Bounds on the spread of a π₃ hole in phthalic anhydride

Phthalic anhydride, C₈H₄O₃, has the SMILES O=C1OC(=O)c2ccccc12, whose order numbers its heavy atoms. It is held planar, with these (y, z) in Å and their images under y → −y: O1 (−2.25, 2.37), C2 (−1.15, 1.90), O3 (0, 2.70), C6 (0.70, 0.49), C7 (1.43, −0.69), C8 (0.70, −1.89). Hydrogens lie on the outer bisectors, with C–H = 1.09 Å. Ĥ is the Coulomb Hamiltonian of 8 of its 12 valence π electrons (68 electrons in all are frozen) in 8 orbitals: π₃² π₄² π₅² π₆² of Hartree–Fock (RHF) in 6-31G, and the lowest 4 of the 5 virtual π combinations closest to the STO-3G space. Its rounded integrals define a finite-basis problem, not the continuum one. Energies are in eV, with totals counted from E(RHF) = −529.652 Eh. The Fock levels are π₃ −15.14 (16% each on C11 and C6), π₄ −13.26 (36% on O3), π₅ −10.72 (25% each on C8 and C9), π₆ −10.62 (31% each on C10 and C7), π₇ 2.31, π₈ 3.99 (28% each on C10 and C7), π₉ 6.80 (22% each on C8 and C9) and π₁₀ 7.60 (23% each on C2 and C4). Percentages are uncertified weights of orbitals on atoms and, below, of vectors in excitations i → a of the RHF determinant (only the largest are listed).

ψ is the lowest of 900 ¹A₁ states (in C₂v). An electron is suddenly removed from π₃. Bound the probability F(t) that the ion is left less than t above ψ, from k Lanczos steps on the normalized hole state. Their diagonal and off-diagonal elements a_k and b_k are fixed by its first 2k energy moments (ψ comes from an untimed, verified diagonalization). Bounds are rounded outwards. Widths are taken from the printed bounds; other table entries, intermediate steps and diagnostics use unrounded values.

The π₃ spin orbital has occupation 0.9949, and its hole spreads over 1182 ²B₁ states with mean a₁ = 15.194, against Koopmans' 15.14. The variance, b₁² = 3.103², is 18% π₅ π₆ → π₇, 15% π₅ π₆ → π₉ and 14% π₆² → π₈. By Cantelli, F(11) ≤ 3.103²/(3.103² + 4.194²) ≈ 0.354 and F(23) ≥ 7.806²/(3.103² + 7.806²) ≈ 0.863.

With a₂ = 23.428 and b₂ = 6.735, the orthonormal polynomials at t = 17 are p₁ = 1.806/3.103 = 0.5820 and p₂ = (−6.428×0.5820 − 3.103)/6.735 = −1.0162. So a line at 17 can hold at most 1/(1 + 0.5820² + 1.0162²) ≈ 0.422. It does so when the Lanczos matrix is extended to 3×3 with the diagonal element 17 − 6.735×0.5820/(−1.0162) ≈ 20.9, which gives the rounded weights 0.5498 at 13.1, 0.4217 at 17 and 0.0286 at 29.4. By the Chebyshev–Markov–Stieltjes inequalities, its weight below t, without and with that line, encloses the true one: F(17) is in [0.549, 0.972]. No gap is needed.

The chain goes on with (a, b) = (31.1, 8.1), (39.1, 11.2), …, and 32 steps take 58 ms. The table bounds F(t), and its last row the most that any cell of a fine partition of the energy axis can hold:
t | k = 1 | k = 2 | k = 4 | k = 8 | k = 16 | k = 32
11 | [0, 0.354] | [0, 0.144] | [0, 0.011] | [0, 0.001] | [0, 0.001] | [0, 0.001]
13 | [0, 0.667] | [0, 0.526] | [0, 0.208] | [0, 0.052] | [0, 0.032] | [0.019, 0.020]
14 | [0, 0.872] | [0, 0.867] | [0.073, 0.820] | [0.372, 0.791] | [0.560, 0.785] | [0.783, 0.784]
15 | [0, 0.997] | [0.082, 0.952] | [0.585, 0.835] | [0.723, 0.797] | [0.770, 0.786] | [0.783, 0.784]
16 | [0.063, 1] | [0.348, 0.964] | [0.700, 0.851] | [0.755, 0.807] | [0.779, 0.787] | [0.783, 0.784]
17 | [0.252, 1] | [0.549, 0.972] | [0.738, 0.875] | [0.766, 0.824] | [0.781, 0.790] | [0.783, 0.784]
19 | [0.600, 1] | [0.740, 0.985] | [0.772, 0.961] | [0.778, 0.940] | [0.782, 0.887] | [0.783, 0.804]
23 | [0.863, 1] | [0.869, 1] | [0.932, 0.994] | [0.959, 0.987] | [0.967, 0.984] | [0.973, 0.981]
any one line | ≤ 1 | ≤ 0.94 | ≤ 0.81 | ≤ 0.79 | ≤ 0.78 | ≤ 0.77

Diagonalization (uncertified) finds the main lines 0.76 at 13.76 (73% π₃ hole), 0.13 at 19.24 (22% π₅ π₆ → π₇), 0.022 at 19.44 (59% π₄ π₆ → π₇) and 0.031 at 20.58 (32% π₄ π₅ → π₈). By k = 32, at least 23% of the π₃ hole is provably outside its strongest line.

For each hole, the same bounds on F at a window's two ends bound the weight in it:
hole | occupation | a₁ | b₁ | k | heaviest Ritz line | window | weight in it
π₃ | 0.995 | 15.19 | 3.10 | 32 | 0.764 at 13.76 | 12 to 16 | [0.782, 0.784]
π₄ | 0.990 | 13.51 | 2.37 | 32 | 0.877 at 12.82 | 11 to 15 | [0.912, 0.913]
π₅ | 0.972 | 11.22 | 3.01 | 32 | 0.955 at 10.60 | 9 to 13 | [0.955, 0.956]
π₆ | 0.972 | 11.15 | 3.08 | 32 | 0.955 at 10.50 | 8 to 12 | [0.954, 0.955]